Casimir bounds for Fe₁₀ as a 10-site fragment of the face-centred cubic lattice

All 10 sites are Fe³⁺ (s = 5/2). H = Σ J Sᵢ·Sⱼ over 14 bonds (model values, cm⁻¹):
J = 40 on 1–2, 1–3, 2–6, 3–6, 4–6, 5–6, 6–7, 6–8, 7–9, 8–10
J = 10 on 2–4, 2–7, 3–5, 3–8
Bound E₀, the lowest of its 6.0×10⁷ energies, by splitting H into solvable pieces.

Bounds, including those in the coupled state's steps, are rounded outwards (lower ones down, upper ones up). Gaps, the slack and its shares come from the printed numbers.

If H is a sum of pieces, E₀ is at least the sum of their lowest eigenvalues. S(A) sums the spins on the sites A, so S(A)² = Σ s(s+1) + 2Σ Sᵢ·Sⱼ. Two such spins of sizes a and b, coupled to c (written a ⊗ b → c), have S(A)·S(B) = [c(c+1) − a(a+1) − b(b+1)]/2. Images are under (2 3)(4 5)(7 8)(9 10).

Minimizing each bond, E₀ ≥ −10×40×(5/2)×(5/2 + 1) − 4×10×(5/2)×(5/2 + 1) = −3850. That would need S₆·S(2,3,4,5,7,8) = −6×8.75 = −52.5, below its minimum −40.

A star is a site with some of its neighbours. A linear program shares the couplings among stars:
  40 S₆·S(2,3,4,5,7,8) ≥ −40×(5/2)×(15 + 1) = −1600
  10 S₂·S(1,4,7) ≥ −10×(5/2)×(15/2 + 1) = −212.5; likewise S₃·S(1,5,8)
  30 S₁·S(2,3) ≥ −30×(5/2)×(5 + 1) = −450
  40 S₇·S₉ ≥ −40×(5/2)×(5/2 + 1) = −350; likewise S₈·S₁₀
Pairs in several pieces get their full J: 30 + 10 = 40 on 1–2 (and pairs equivalent by symmetry). So E₀ ≥ −1600 − 2×212.5 − 450 − 2×350 = −3175. No weights do better: ⟨Sᵢ·Sⱼ⟩ = −7.5 on 1–2, 1–3, 2–4, 3–5, 4–6, 5–6; −6.25 on 2–6, 2–7, 3–6, 3–8, 6–7, 6–8; −8.75 on 7–9, 8–10 obeys all such inequalities at this energy. But it makes S(2,4,6)² = 26.25 + 2×(−2×7.5 − 6.25) = −16.25, below its minimum 0.75.

Adding triangles:
  10 S₆·S(2,3,4,5,7,8) ≥ −10×(5/2)×(15 + 1) = −400
  10 S₆·S(2,4,5,7,8) ≥ −10×(5/2)×(25/2 + 1) = −337.5; likewise S₆·S(3,4,5,7,8)
  40 S₁·S(2,3) ≥ −40×(5/2)×(5 + 1) = −600
  5 S(2,4,6)² ≥ 5×(1/2)×(3/2) = 3.75; likewise S(3,5,6)²
  5 S(2,6,7)² ≥ 5×(1/2)×(3/2) = 3.75; likewise S(3,6,8)²
  40 S₇·S₉ ≥ −40×(5/2)×(5/2 + 1) = −350; likewise S₈·S₁₀
Pairs in several pieces get their full J: 4×10 = 40 on 2–6, 4–6, 6–7 (and pairs equivalent by symmetry). Subtract the squares' s(s+1) terms, 60×8.75 = 525. So E₀ ≥ −400 − 2×337.5 − 600 + 2×3.75 + 2×3.75 − 2×350 − 525 = −2885. Bicliques such as S(1,6)·S(2,3) gain nothing.

S(A)², S(B)² and S(A)·S(B) commute, so mixed pieces are solvable too, bonded or not:
  40 S₆·S(2,3,4,5,7,8) + 3 S(2,3,4,5,7,8)² is least at 5/2 ⊗ 15 → 25/2: 40×(−40) + 3×240 = −880
  −6 S(2,4)·S(3,5) + 2 S(2,4)² + 2 S(3,5)² is least at 5 ⊗ 5 → 10: −6×25 + 2×30 + 2×30 = −30
  −6 S(2,7)·S(3,8) + 2 S(2,7)² + 2 S(3,8)² is least at 5 ⊗ 5 → 10: −6×25 + 2×30 + 2×30 = −30
  40 S₁·S(2,3) + 3 S(2,3)² is least at 5/2 ⊗ 5 → 5/2: 40×(−15) + 3×30 = −510
  −6 S₄·S₇ ≥ −6×(5/2)×(5/2) = −37.5; likewise S₅·S₈
  −6 S₄·S₈ ≥ −6×(5/2)×(5/2) = −37.5; likewise S₅·S₇
  40 S₇·S₉ ≥ −40×(5/2)×(5/2 + 1) = −350; likewise S₈·S₁₀
Pairs in several pieces get their full J: 2×6 − 2×6 = 0 on 2–3; 6 + 4 = 10 on 2–4, 2–7; 6 − 6 = 0 on 2–5, 2–8, 4–5, 4–7, 4–8, 7–8 (and pairs equivalent by symmetry). Subtract the squares' s(s+1) terms, 40×8.75 = 350. So E₀ ≥ −880 − 30 − 30 − 510 − 2×37.5 − 2×37.5 − 2×350 − 350 = −2650.

Any state's mean energy bounds E₀ from above. A collinear state with 2, 3, 4, 5, 7, 8 down frustrates 2–4, 2–7, 3–5, 3–8 and gives −10×250 + 4×62.5 = −2250. In a coupled state Sᵢ acts as gᵢS(A) (projection theorem), with g = 1 at first. Joining A to B adds the energy K times the product S(A)·S(B), where K = Σ J gᵢgⱼ over the bonds between them:
  Align S(2,3) to 5: g = 1/2.
  Align S(4,5,8) to 15/2: g = 1/3.
  S₁ with S(2,3), 5/2 ⊗ 5 → 5/2: product (8.75 − 8.75 − 30)/2 = −15, K = 2×40×(1/2) = 40, energy −600; g scales by (8.75 − 15)/8.75 = −5/7 and 12/7.
  S(4,5,8) with S₁₀, 15/2 ⊗ 5/2 → 5: product (30 − 63.75 − 8.75)/2 = −21.25, K = 40×(1/3) = 40/3, energy −850/3; g scales by (63.75 − 21.25)/30 = 17/12 and −5/12.
  S(4,5,8,10) with S₇, 5 ⊗ 5/2 → 15/2: product (63.75 − 30 − 8.75)/2 = 12.5, K = 0, energy 0; g scales by (30 + 12.5)/63.75 = 2/3 and 1/3.
  S(4,5,7,8,10) with S₉, 15/2 ⊗ 5/2 → 5: product (30 − 63.75 − 8.75)/2 = −21.25, K = 40×(1/3) = 40/3, energy −850/3; g scales by (63.75 − 21.25)/30 = 17/12 and −5/12.
  S(1,2,3) with S(4,5,7,8,9,10), 5/2 ⊗ 5 → 15/2: product (63.75 − 8.75 − 30)/2 = 12.5, K = 3×10×(289/648)×(6/7) + 10×(17/36)×(6/7) = 1955/126, energy 48875/252; g scales by (8.75 + 12.5)/63.75 = 1/3 and 2/3.
  S(1…5,7,8,9,10) with S₆, 15/2 ⊗ 5/2 → 5: product (30 − 63.75 − 8.75)/2 = −21.25, K = 2×40×(2/7) + 3×40×(289/972) + 40×(17/54) = 40330/567, energy < −1511.485.
So E₀ ≤ −600 − 2×850/3 + 48875/252 − 1511.485 < −2484.2, with S = 5.

method | certified E₀ | relative gap to −2550.5
14 bonds | ≥ −3850.0 | 51%
+ 90 stars | ≥ −3175.0 | 24%
+ 4 triangles | ≥ −2885.0 | 13%
+ 3 bicliques | ≥ −2885.0 | 13%
10 pieces as above | ≥ −2650.0 | 3.9%
SDP, ⟨O†O⟩ ≥ 0 for O linear in the spins (25 moments, <0.1 s) | ≥ −3150.1 | 24%
SDP, O quadratic (560 moments, 0.5 s) | ≥ −2555.6 | 0.20%
collinear | ≤ −2250.0 | 12%
coupled | ≤ −2484.2 | 2.6%
matrix-product state (80 multiplets kept, S = 5, 3 s) | ≤ −2550.5 | 0

Uncertified ⟨Sᵢ·Sⱼ⟩, averaged over images, in the matrix-product state (coupled state in brackets): −7.47 (−7.50) on 1–2, 5.66 (4.78) on 2–4, −6.35 (−6.07) on 2–6, 4.95 (4.92) on 2–7, −6.66 (−6.32) on 4–6, −6.04 (−6.50) on 6–7, −8.01 (−7.08) on 7–9. The last split's slack, −2550.5 + 2650 = 99.5, divides among its pieces by how far their means in that state (from unrounded correlations) exceed their minima:
piece | mean | minimum | share with images
40 S₇·S₉ | −320.6 | −350 | 59%
−6 S(2,7)·S(3,8) + 2 S(2,7)² + 2 S(3,8)² | −19 | −30 | 11%
40 S₆·S(2,3,4,5,7,8) + 3 S(2,3,4,5,7,8)² | −870.0 | −880 | 10%
−6 S₄·S₈ | −33.8 | −37.5 | 7%
−6 S₄·S₇ | −34.0 | −37.5 | 7%
40 S₁·S(2,3) + 3 S(2,3)² | −507.4 | −510 | 3%
−6 S(2,4)·S(3,5) + 2 S(2,4)² + 2 S(3,5)² | −27.6 | −30 | 2%
Rounding makes the shares total 99%.